Temple's inequality for a well between two plateaus

A particle on the line has H = −d²/dx² + V with V = 4 tanh³x + 12 tanh²x (ħ²/2m = 1). E₀ is its lowest energy. Enclose E₀ from the mean and variance of H in simple states, with a proved bound on the next level.

Bounds are rounded outwards (lower ones down, upper ones up), and energy variances are rounded up. Gaps and percentages come from the rounded numbers as printed.

Put t = tanh x ∈ (−1, 1), so that t′ = 1 − t² and V = 4t³ + 12t², which tends to 8 on the left and 16 on the right.

Let E₁ be the bottom of the rest of the spectrum. The Rosen–Morse potential V₀ = 12t² + 3t has levels eₙ = 12 − (3 − n)² − (9/4)/(3 − n)² while 3 − n > √6/2, and a continuum from 9. Since
  V − V₀ + 1 = 4t³ − 3t + 1 = 4(t + 1)(t − 1/2)² ≥ 0
min–max gives E₁ ≥ 119/16 − 1 = 103/16.

If E₁ ≥ ρ, then (H − E₀)(H − ρ) ≥ 0, so a state of mean energy η < ρ and variance σ² gives Temple's bounds η − σ²/(ρ − η) ≤ E₀ ≤ η. Take ρ = 103/16.

For ψ = φ = e^(−x/4) sech³x, (H − 47/16)ψ = (4t³ − 3t/2)φ. Averaging over the normalized φ², (n + 6)⟨tⁿ⁺¹⟩ = n⟨tⁿ⁻¹⟩ − (1/2)⟨tⁿ⟩, so ⟨t⟩ = −1/12, ⟨t²⟩ = 25/168, ⟨t³⟩ = −27/896, ⟨t⁴⟩ = 827/16128 and ⟨t⁶⟩ = 1031/43008. Then
  (ψ, (H − 47/16)ψ) = ⟨4t³ − 3t/2⟩ = −27/224 + 1/8 = 1/224
  ‖(H − 47/16)ψ‖² = ⟨16t⁶ − 12t⁴ + 9t²/4⟩ = 1031/2688 − 827/1344 + 75/224 = 277/2688
so η = 47/16 + 1/224 = 659/224 and σ² = 277/2688 − (1/224)² < 0.104. Thus E₀ ≥ 659/224 − 0.104/(103/16 − 659/224) > 2.9122.

So 2.9122 ≤ E₀ ≤ 2.9420, a gap of 1.0% of the zero-point energy. Numerically (uncertified) E₀ ≈ 2.93310. On the same scale the lower bound misses it by 0.71%, and the upper by 0.30%. By Eckart's inequality this state has a squared overlap of at least (ρ − η)/(ρ − E₀) ≥ (783/224)/(103/16 − 2.9122) ≥ 0.9915 with the true one.